A ladder of bounds on the lowest ¹A₁, ³A₁ and ³B₂ levels of two electrons on charges 1/2, 1/2, 1, 1/2 and 1/2 (trigonal bipyramid, R = 3 bohr)

Two electrons move in the continuum around fixed point charges: X(1) and X(2) are the poles of a trigonal bipyramid with every edge R, and X(3), X(4) and X(5) go round its equator, where R = 3. In atomic units Ĥ = h₁ + h₂ + 1/r₁₂, with h = −∇²/2 − (1/2)/r_X(1) − (1/2)/r_X(2) − 1/r_X(3) − (1/2)/r_X(4) − (1/2)/r_X(5). Energies omit the Coulomb energy among the centres, 5·(1/4)/3 + 4·(1/2)/3 + (1/4)/4.899 ≈ 1.134. The point group is C2v, with X(1) at (0, 2.45, −0.29), X(3) at (0, 0, 1.44) and X(4) at (1.50, 0, −1.15) and the others placed by symmetry. In each of the sectors ¹A₁ (totally symmetric), ³A₁ and ³B₂ (transforming like y), the levels are E₀ ≤ E₁ ≤ …, with each multiplet counted once. Enclose E₀.

Bounds are rounded outwards (lower ones and ρ down, upper ones up). Percentage gaps come from the printed numbers.

The simplest bound unites the centres. With the hydrogen-like g_A = −∇²/2 − 3/r_A, h = (1/6)g_X(1) + (1/6)g_X(2) + (1/3)g_X(3) + (1/6)g_X(4) + (1/6)g_X(5), so dropping the repulsion and filling each g's shells gives at least −9 for singlets (1s²) and −5.625 for triplets (1s 2s). The states of h below −0.215 are counted by the eigenvalues above 1 of its Birman–Schwinger kernel. Expanding that in 1425 Sturmians, with a bound on the rest, shows that eigenvalue number 30 is at most 0.947, so there are only 29: 12×a₁ + 7×b₂ + 7×b₁ + 3×a₂. Gaussian orbitals |i⟩ approximate those, and 4×a₁ + 2×b₂ + b₁ + a₂ more allow for correlation. Bounds on their residuals prove h ≥ Σ eᵢ|i⟩⟨i| − 0.215(1 − P), where P projects on all 37. These are the main ones used below, with their radius about the centre of charge, their mean inverse distance from each kind of centre (which shows where they sit) and their e:

orbital | √⟨r²⟩ | ⟨1/r_X(1)⟩ | ⟨1/r_X(3)⟩ | ⟨1/r_X(4)⟩ | e
1a₁ | 1.94 | 0.37 | 0.88 | 0.41 | −1.2141
2a₁ | 2.55 | 0.35 | 0.59 | 0.47 | −0.8661
1b₂ | 2.92 | 0.49 | 0.37 | 0.34 | −0.7938
3a₁ | 3.8 | 0.39 | 0.33 | 0.30 | −0.5772
4a₁ | 4.2 | 0.29 | 0.31 | 0.29 | −0.5115
2b₂ | 4.2 | 0.28 | 0.30 | 0.26 | −0.4668
5a₁ | 4.3 | 0.25 | 0.29 | 0.30 | −0.4595
3b₂ | 6.0 | 0.23 | 0.21 | 0.20 | −0.3861

¹A₁ has 16·17/2 (a₁⊗a₁) + 9·10/2 (b₂⊗b₂) + 8·9/2 (b₁⊗b₁) + 4·5/2 (a₂⊗a₂) = 227 configurations. ³A₁ has 16·15/2 (a₁⊗a₁) + 9·8/2 (b₂⊗b₂) + 8·7/2 (b₁⊗b₁) + 4·3/2 (a₂⊗a₂) = 190 configurations. ³B₂ has 16·9 (a₁⊗b₂) + 8·4 (b₁⊗a₂) = 176 configurations. Without repulsion a configuration has its bare energy, the sum of its e. A state with an electron outside P is only known to lie above −1.2141 − 0.215 = −1.4291, a ceiling on every bound from these orbitals. Bazley's projection restores part of the repulsion: by Cauchy–Schwarz, 1/r₁₂ is at least the operator that is (Q r₁₂ Q)⁻¹ on a set Q of configurations and 0 elsewhere, so that replacement lowers every level.

Alone in Q, a configuration is lifted by 1/⟨r₁₂⟩, which is less than its true ⟨1/r₁₂⟩, while the others stay at their bare energies. The lowest few are:

sector | configuration | bare | ⟨r₁₂⟩ | bare + 1/⟨r₁₂⟩ | ⟨1/r₁₂⟩
¹A₁ | (1a₁)² | −1.2141 − 1.2141 = −2.4282 | 2.306 | −1.99 | 0.578
¹A₁ | 1a₁ 2a₁ | −1.2141 − 0.8661 = −2.0802 | 2.599 | −1.70 | 0.538
¹A₁ | 1a₁ 3a₁ | −1.2141 − 0.5772 = −1.7913 | 3.888 | −1.53 | 0.341
¹A₁ | (2a₁)² | −0.8661 − 0.8661 = −1.7322 | 3.268 | −1.43 | 0.411
³A₁ | 1a₁ 2a₁ | −1.2141 − 0.8661 = −2.0802 | 3.424 | −1.79 | 0.332
³A₁ | 1a₁ 3a₁ | −1.2141 − 0.5772 = −1.7913 | 4.000 | −1.54 | 0.287
³A₁ | 1a₁ 4a₁ | −1.2141 − 0.5115 = −1.7256 | 4.304 | −1.49 | 0.273
³A₁ | 1a₁ 5a₁ | −1.2141 − 0.4595 = −1.6736 | 4.578 | −1.46 | 0.258
³B₂ | 1a₁ 1b₂ | −1.2141 − 0.7938 = −2.0079 | 3.571 | −1.73 | 0.320
³B₂ | 1a₁ 2b₂ | −1.2141 − 0.4668 = −1.6809 | 4.296 | −1.45 | 0.274
³B₂ | 2a₁ 1b₂ | −0.8661 − 0.7938 = −1.6599 | 3.792 | −1.40 | 0.303
³B₂ | 1a₁ 3b₂ | −1.2141 − 0.3861 = −1.6002 | 5.882 | −1.43 | 0.203

With Q made of all configurations of the lowest orbitals (51 s in all), each sector's first two levels are bounded as follows:

orbitals | size of Q in ¹A₁ | E₀ ≥ | E₁ ≥ | size of Q in ³A₁ | E₀ ≥ | E₁ ≥ | size of Q in ³B₂ | E₀ ≥ | E₁ ≥
1 | 1 | −2.0802 | −1.9946 | 0 | −2.0802 | −1.7913 | 0 | −2.0079 | −1.6809
2 | 3 | −1.9943 | −1.7913 | 1 | −1.7913 | −1.7882 | 0 | −2.0079 | −1.6809
3 | 4 | −1.9913 | −1.7913 | 1 | −1.7913 | −1.7882 | 2 | −1.7277 | −1.6809
4 | 5 | −1.9888 | −1.7913 | 1 | −1.7913 | −1.7882 | 2 | −1.7277 | −1.6809
6 | 12 | −1.9816 | −1.6736 | 6 | −1.7837 | −1.6736 | 4 | −1.7226 | −1.6809
9 | 21 | −1.9809 | −1.6560 | 12 | −1.7810 | −1.6195 | 10 | −1.7211 | −1.6002
13 | 34 | −1.9791 | −1.6539 | 21 | −1.7792 | −1.5395 | 21 | −1.7178 | −1.5122
29 | 140 | −1.9764 | −1.6510 | 111 | −1.7769 | −1.5375 | 105 | −1.7159 | −1.4474
33 | 184 | −1.9704 | −1.6477 | 151 | −1.7737 | −1.5342 | 147 | −1.7129 | −1.4461
37 | 227 | −1.9677 | −1.6396 | 190 | −1.7710 | −1.5337 | 176 | −1.7123 | −1.4459

For a normalized ψ of K symmetrized correlated Gaussians, λ = ⟨Ĥ⟩ is an upper bound and r = (Ĥ − λ)ψ is the residual. If λ < ρ ≤ E₁, then (Ĥ − E₀)(Ĥ − ρ) ≥ 0, which gives Temple's E₀ ≥ λ − ‖r‖²/(ρ − λ). Even with half its kinetic energy, h is certified to stay above −1.8. So with T the electrons' kinetic energy and any s > 0, Ĥ + c ≥ (T + s)/2 for c = 3.6 + s/2. Dividing the product by Ĥ + c discounts the residual's short wavelengths, and gives the weighted bound E₀ ≥ λ − μ(ρ + c)/(ρ − λ) for a certified μ ≥ 2⟨r|(T + s)⁻¹|r⟩. Both norms are rounded up far enough to cover the rounding of λ.

¹A₁ has ρ = −1.64, s = 1 and c = 4.1:

K | λ | ‖r‖² | μ | Temple's bound | weighted bound | seconds
2 | −1.919 | 0.378 | 0.0663 | −3.28 | −2.504 | 0.2
4 | −1.937 | 0.267 | 0.0314 | −2.836 | −2.198 | 0.5
8 | −1.9515 | 0.169 | 0.00897 | −2.495 | −2.0224 | 1.0
16 | −1.9551 | 0.117 | 0.00236 | −2.327 | −1.9736 | 2.4
32 | −1.95588 | 0.0475 | 0.000534 | −2.107 | −1.96004 | 6.5
64 | −1.956083 | 0.0206 | 8.76×10⁻⁵ | −2.0213 | −1.956765 | 18
128 | −1.9561120 | 0.00806 | 1.12×10⁻⁵ | −1.9817 | −1.9561992 | 60

In the last row ρ − λ = 0.3161120, so the weighted bound subtracts 1.12×10⁻⁵·2.46/0.3161120 ≤ 0.0000872.

³A₁ has ρ = −1.534, s = 1 and c = 4.1:

K | λ | ‖r‖² | μ | Temple's bound | weighted bound | seconds
2 | −1.731 | 0.375 | 0.0529 | −3.64 | −2.421 | 0.2
4 | −1.750 | 0.264 | 0.0231 | −2.98 | −2.025 | 0.4
8 | −1.7613 | 0.173 | 0.0101 | −2.523 | −1.8754 | 0.9
16 | −1.7655 | 0.130 | 0.00344 | −2.328 | −1.8037 | 2.3
32 | −1.76697 | 0.0635 | 0.000572 | −2.040 | −1.77328 | 6.1
64 | −1.76719 | 0.0254 | 0.000103 | −1.877 | −1.76833 | 18
128 | −1.767233 | 0.0137 | 1.54×10⁻⁵ | −1.8260 | −1.767403 | 63

In the last row ρ − λ = 0.233233, so the weighted bound subtracts 1.54×10⁻⁵·2.566/0.233233 ≤ 0.000170.

³B₂ has ρ = −1.446, s = 1 and c = 4.1:

K | λ | ‖r‖² | μ | Temple's bound | weighted bound | seconds
2 | −1.675 | 0.257 | 0.0485 | −2.80 | −2.238 | 0.2
4 | −1.695 | 0.188 | 0.0205 | −2.451 | −1.914 | 0.4
8 | −1.7040 | 0.152 | 0.00844 | −2.294 | −1.7909 | 0.8
16 | −1.7072 | 0.0797 | 0.00201 | −2.013 | −1.7277 | 2.0
32 | −1.70805 | 0.0362 | 0.000403 | −1.847 | −1.71214 | 6.2
64 | −1.708214 | 0.0178 | 6.68×10⁻⁵ | −1.7761 | −1.708891 | 17
128 | −1.708236 | 0.00925 | 1.28×10⁻⁵ | −1.7436 | −1.708366 | 58

In the last row ρ − λ = 0.262236, so the weighted bound subtracts 1.28×10⁻⁵·2.654/0.262236 ≤ 0.000130.

Here are the lower bounds together. In brackets is each one's gap to the best upper bound, relative to the ionization energy (the ion's ground energy, from a separate trial function, less this level's upper bound: −1.214 + 1.956 = 0.742 for ¹A₁, −1.214 + 1.767 = 0.553 for ³A₁, −1.214 + 1.708 = 0.494 for ³B₂).

method | ¹A₁ | ³A₁ | ³B₂
united centres | −9 (949%) | −5.625 (698%) | −5.625 (793%)
bare | −2.4282 (64%) | −2.0802 (57%) | −2.0079 (61%)
Bazley, one configuration | −2.0802 (17%) | −1.7913 (4.4%) | −1.7279 (4.0%)
Bazley, 37 orbitals | −1.9677 (1.6%) | −1.7710 (0.68%) | −1.7123 (0.82%)
Temple | −1.9817 (3.4%) | −1.8260 (11%) | −1.7436 (7.2%)
weighted | −1.9561992 (0.012%) | −1.767403 (0.031%) | −1.708366 (0.026%)
E₀ ∈ | [−1.9561992, −1.9561120] | [−1.767403, −1.767233] | [−1.708366, −1.708236]

³A₁ − ¹A₁ is in [0.1887090, 0.1889662], and the first row whose bound on ³A₁ proves that order is "Bazley, one configuration". ³B₂ − ¹A₁ is in [0.2477460, 0.2479632], and the first row whose bound on ³B₂ proves that order is "Bazley, one configuration". Adding at most 1.135 for the centres puts ¹A₁ below −0.821, at least 0.196 below separated centres with one 1s electron on a charge 1 and one 1s electron on a charge 1/2 (−1/2 − 1/8 = −0.625), which is not the only way to break up. Adding at most 1.135 for the centres puts ³A₁ below −0.632, at least 0.007 below separated centres with one 1s electron on a charge 1 and one 1s electron on a charge 1/2. The lowest triplet is ³A₁, as the same methods give ³B₂ ≥ −1.708366, ³B₁ ≥ −1.6605 and ³A₂ ≥ −1.4387. The last trial functions have these means, which are not bounds (Σ runs over the electrons, and equivalent centres are averaged):

state | kinetic energy | r₁₂ | 1/r₁₂ | Σ1/r_X(1) | Σ1/r_X(3) | Σ1/r_X(4)
¹A₁ | 0.660 | 3.12 | 0.392 | 0.759 | 1.401 | 0.848
³A₁ | 0.874 | 3.84 | 0.293 | 0.702 | 1.386 | 0.847
³B₂ | 0.728 | 4.05 | 0.279 | 0.842 | 1.153 | 0.721